Matching powers in a factorization for a four-term power-law potential in three dimensions

(a) A particle in three dimensions has H = −∇² + V with V = r⁴/4 + 3r² − 15r/4 − 18/r (ħ²/2m = 1). E₀ is its lowest energy with angular momentum ℓ = 2. Choose the factorization so as to cancel as much of V as possible. Does it give E₀ exactly?
(b) As in (a), with V = r⁴ + 6r² − 31r/4 − 18/r.
(c) As in (a), with V = 4r⁴ + 12r² − 63r/4 − 18/r.

Bounds are rounded outwards (lower ones down, upper ones up). Gaps and percentages come from the rounded numbers as printed.

(a) Writing ψ = r²Yf(r), with Y a spherical harmonic, makes f a radial function in 7 dimensions, with ∇²f = f″ + 6f′/r and weight r⁶.

For real W(r), integrating ‖f′ + Wf‖² by parts gives H = A†A + U, with A = d/dr + W and U = V + div W − W², where div W = W′ + 6W/r (it is enough to treat f that vanish near r = 0). As A†A ≥ 0, E₀ ≥ inf U, and a number lies under U if the difference can be written with no negative term. Take W = ar² + br + k, and cancel the coefficients in U of
  r⁴: 1/4 − a² = 0, take a = 1/2
  r³: −2ab = −b = 0, so b = 0
  r²: −2ak − b² + 3 = 3 − k = 0, so k = 3

With W = r²/2 + 3,
  div W = 4r + 18/r and W² = r⁴/4 + 3r² + 9
  U = r/4 − 9
  U + 9 = r/4 ≥ 0
so E₀ ≥ −9, though not with equality, as U isn't constant.

It pays to cancel less. For W = 49r²/100 + 303/100,
  div W = 98r/25 + 909/(50r) and W² = 2401r⁴/10000 + 14847r²/5000 + 91809/10000
  U = 99r⁴/10000 + 153r²/5000 + 17r/100 − 91809/10000 + 9/(50r)
  r(U + 141/16) = 99r⁵/10000 + 153r³/5000 + 17r²/100 − 921r/2500 + 9/50 = r(r − 1)²(99r²/10000 + 99r/5000 + 603/10000) + (677/2500)(r − 4/5)² + 229r/50000 + 209/31250 ≥ 0
so E₀ ≥ −141/16 > −8.813.

Upper bound. The mean energy of any trial state is at least E₀. The state f = e^(−ar) has ⟨rⁿ⁺¹⟩/⟨rⁿ⟩ = (n + 7)/(2a), and kinetic energy a². So ⟨H⟩ = a² + 315/(4a⁴) + 42/a² − 105/(8a) − 6a, which has a minimum near a = 3.63, and a = 7/2 gives E₀ ≤ 49/4 + 180/343 + 24/7 − 15/4 − 21 = −5863/686 < −8.546.

A more flexible state does better. Take f = (1 + 9r/2)φ with φ = e^(−9r/2), so that f′/φ = −81r/4. Averaging over the normalized φ², ⟨rⁿ⁺¹⟩/⟨rⁿ⟩ = (n + 7)/9, so ⟨1/r⟩ = 3/2, ⟨r⟩ = 7/9, ⟨r²⟩ = 56/81, ⟨r³⟩ = 56/81, ⟨r⁴⟩ = 560/729, ⟨r⁵⟩ = 6160/6561 and ⟨r⁶⟩ = 24640/19683. Then
  norm = ⟨81r²/4 + 9r + 1⟩ = 14 + 7 + 1 = 22
  kinetic = ⟨6561r²/16⟩ = 567/2
  potential = ⟨81r⁶/16 + 9r⁵/4 + 61r⁴ − 783r³/16 − 123r²/4 − 1473r/4 − 162 − 18/r⟩ = 1540/243 + 1540/729 + 34160/729 − 203/6 − 574/27 − 3437/12 − 162 − 27 = −153965/324
and E₀ ≤ (567/2 − 153965/324)/22 = −62111/7128 < −8.713.

So −8.813 ≤ E₀ ≤ −8.713, a gap of 0.79% of the kinetic energy (12.6). Numerically (uncertified) E₀ ≈ −8.7593. On the same scale the lower bounds −9.000 and −8.813 miss it by 1.9% and 0.43%, and the upper bounds −8.546 and −8.713 by 1.7% and 0.37%.

(b) Take W = ar² + br + k, and cancel the coefficients in U of
  r⁴: 1 − a² = 0, take a = 1
  r³: −2ab = −2b = 0, so b = 0
  r²: −2ak − b² + 6 = 6 − 2k = 0, so k = 3

With W = r² + 3,
  div W = 8r + 18/r and W² = r⁴ + 6r² + 9
  U = r/4 − 9
  U + 9 = r/4 ≥ 0
so E₀ ≥ −9, though not with equality, as U isn't constant.

It pays to cancel less. For W = 99r²/100 + 303/100,
  div W = 198r/25 + 909/(50r) and W² = 9801r⁴/10000 + 29997r²/5000 + 91809/10000
  U = 199r⁴/10000 + 3r²/5000 + 17r/100 − 91809/10000 + 9/(50r)
  r(U + 4417/500) = 199r⁵/10000 + 3r³/5000 + 17r²/100 − 3469r/10000 + 9/50 = (r − 1)²(199r³/10000 + 81r²/5000 + 131r/10000 + 9/50) + 59r⁴/2500 ≥ 0
so E₀ ≥ −4417/500 = −8.834.

Upper bound. The state f = e^(−a²r²/2) has ⟨rⁿ⁺²⟩/⟨rⁿ⟩ = (n + 7)/(2a²) and ⟨r⟩ = 16/(5√π·a), and kinetic energy 7a²/2. So ⟨H⟩ = 7a²/2 + 63/(4a⁴) + 21/a² − 124/(5√π·a) − 96a/(5√π), which has a minimum near a = 2.03, and a = 2 gives E₀ ≤ 14 + 63/64 + 21/4 − 62/(5√π) − 192/(5√π) < −8.426.

So −8.834 ≤ E₀ ≤ −8.426, a gap of 2.7% of the kinetic energy (15.1). Numerically (uncertified) E₀ ≈ −8.7817. On the same scale the lower bounds −9.000 and −8.834 miss it by 1.4% and 0.35%, and the upper by 2.4%.

(c) Take W = ar² + br + k, and cancel the coefficients in U of
  r⁴: 4 − a² = 0, take a = 2
  r³: −2ab = −4b = 0, so b = 0
  r²: −2ak − b² + 12 = 12 − 4k = 0, so k = 3

With W = 2r² + 3,
  div W = 16r + 18/r and W² = 4r⁴ + 12r² + 9
  U = r/4 − 9
  U + 9 = r/4 ≥ 0
so E₀ ≥ −9, though not with equality, as U isn't constant.

It pays to cancel less. For W = 199r²/100 + 151/50,
  div W = 398r/25 + 453/(25r) and W² = 39601r⁴/10000 + 30049r²/2500 + 22801/2500
  U = 399r⁴/10000 − 49r²/2500 + 17r/100 − 22801/2500 + 3/(25r)
  r(U + 177/20) = 399r⁵/10000 − 49r³/2500 + 17r²/100 − 169r/625 + 3/25 = r(r − 2/3)²(399r²/10000 + 133r/2500 + 21/625) + (11449/67500)(r − 90/107)² + 727r²/33750 ≥ 0
so E₀ ≥ −177/20 = −8.85.

Upper bound. The state f = e^(−a²r²/2) has ⟨rⁿ⁺²⟩/⟨rⁿ⟩ = (n + 7)/(2a²) and ⟨r⟩ = 16/(5√π·a), and kinetic energy 7a²/2. So ⟨H⟩ = 7a²/2 + 63/a⁴ + 42/a² − 252/(5√π·a) − 96a/(5√π), which has a minimum near a = 2.31, and a = 7/3 gives E₀ ≤ 343/18 + 729/343 + 54/7 − 108/(5√π) − 224/(5√π) < −8.566.

So −8.850 ≤ E₀ ≤ −8.566, a gap of 1.5% of the kinetic energy (19.2). Numerically (uncertified) E₀ ≈ −8.8069. On the same scale the lower bounds −9.000 and −8.850 miss it by 1.0% and 0.22%, and the upper by 1.3%.